The one-dimensional soft-Coulomb model of [H–Li–H]³⁺

Two electrons on a continuous line repel by w(r) = 1/√(r² + 1), in atomic units. Fixed nuclei of charges 1, 3 and 1 at x = −2.25, −0.75 and 2.25 attract each with v(x) = −1/√((x + 2.25)² + 1) − 3/√((x + 0.75)² + 1) − 1/√((x − 2.25)² + 1). E is the lowest singlet, and E′ the second singlet. Nuclear repulsion is not included.

Bounds, including those on v and orbital energies, are rounded outwards (lower ones down, upper ones up). Gaps come from the printed numbers.

Cutting the line at ±8 with Neumann conditions can only lower E, and v ≥ −0.679 outside. With one or two electrons out there, their repulsion dropped and the rest bounded as below, the energy is at least −3.263 − 0.679 = −3.942 or −2 × 0.679 = −1.358. So a lower bound for |x| < 8 holds on the whole line, up to −3.942.

At the nuclei, v(−2.25) = −1 − 3/√3.25 − 1/√21.25 = −2.881, v(−0.75) = −1/√3.25 − 3 − 1/√10 = −3.871 and v(2.25) = −1/√21.25 − 3/√10 − 1 = −2.166. Inside the cuts, orbitals 1 to 4 have energies of at least −3.263, −2.354, −1.873, −1.445. Dropping w gives E ≥ −2 × 3.263 = −6.526.

A preliminary trial state gives E ≤ −5.75. Bazley's inequality w ≥ P[P(w + c)⁻¹P]⁻¹P − c holds for any projection P and shift c > 0. If P keeps the orbital products with energy under the cutoff −5.75 + c, all others stay at or above −5.75, and a finite matrix gives the bound. For the orbitals (1,1) alone, ⟨w⟩ ≈ 0.785 would become 1/0.7971 − 0.5 ≈ 0.755 at c = 0.5. The cutoff −5.25 keeps (1,1) and (1,2), where 1/(w + 0.5) ≈ [[0.797, −0.004], [−0.004, 0.856]]. From unrounded entries and orbital energies, H becomes [[−5.7696, 0.0055], [0.0055, −4.9480]], which gives −5.770. The best trial state's main configurations in the first eight orbitals have these uncertified weights.
orbitals | energy | in that matrix's lowest state | in the best trial state
(1,1) | −2 × 3.263 = −6.526 | 1.0000 | 0.9861
(1,3) | −3.263 − 1.873 = −5.136 | left out | 0.0077
(2,2) | −2 × 2.354 = −4.708 | left out | 0.0040
(1,4) | −3.263 − 1.445 = −4.708 | left out | 0.0010
(2,4) | −2.354 − 1.445 = −3.799 | left out | 0.0002
all others | – | under 0.0005 | 0.0010

Rayleigh–Ritz with walls at ±8 gives upper bounds, and gaps are relative to w's effect, 0.767.
c | cutoff | Neumann states | lower | upper | gap | time
0.5 | −5.25 | 2 | −5.770 | −5.739 | 4.0% | 20 ms
1.5 | −4.25 | 6 | −5.7609 | −5.7569 | 0.52% | 20 ms
3 | −2.75 | 22 | −5.75973 | −5.75900 | 0.095% | 20 ms
5 | −0.75 | 63 | −5.75956 | −5.75937 | 0.025% | 30 ms
10 | 4.25 | 174 | −5.759514 | −5.759500 | 0.0018% | 40 ms
So −5.759514 ≤ E ≤ −5.759500. Removing one electron leaves [H–Li–H]⁴⁺ in [−3.26210, −3.26209], costing 2.497400 to 2.497424.

The same method encloses the other state.
state | bound without w (inside the cuts) | main orbitals and weight | lower | upper | minus E
second singlet | −5.617 | (1,2), 89% | −4.9629728 | −4.9629673 | [0.7965272, 0.7965467]

Moving the three nuclei gives:
spacings | nuclear repulsion | that plus E | E′ − E
0.5, 2 | 3w(0.5) + 3w(2) + w(2.5) = 4.3963 | [−2.08609, −2.08608] | [0.97166, 0.97168]
1, 2.5 | 3w(1) + 3w(2.5) + w(3.5) = 3.5102 | [−2.60210, −2.60209] | [0.86998, 0.87000]
1.5, 3 | 3w(1.5) + 3w(3) + w(4.5) = 2.8297143 | [−2.929800, −2.929785] | [0.7965272, 0.7965467]
2, 3.5 | 3w(2) + 3w(3.5) + w(5.5) = 2.3447 | [−3.11017, −3.11016] | [0.74225, 0.74228]
3, 4.5 | 3w(3) + 3w(4.5) + w(7.5) = 1.7316 | [−3.29007, −3.29006] | [0.67201, 0.67203]
The total falls at each step outwards.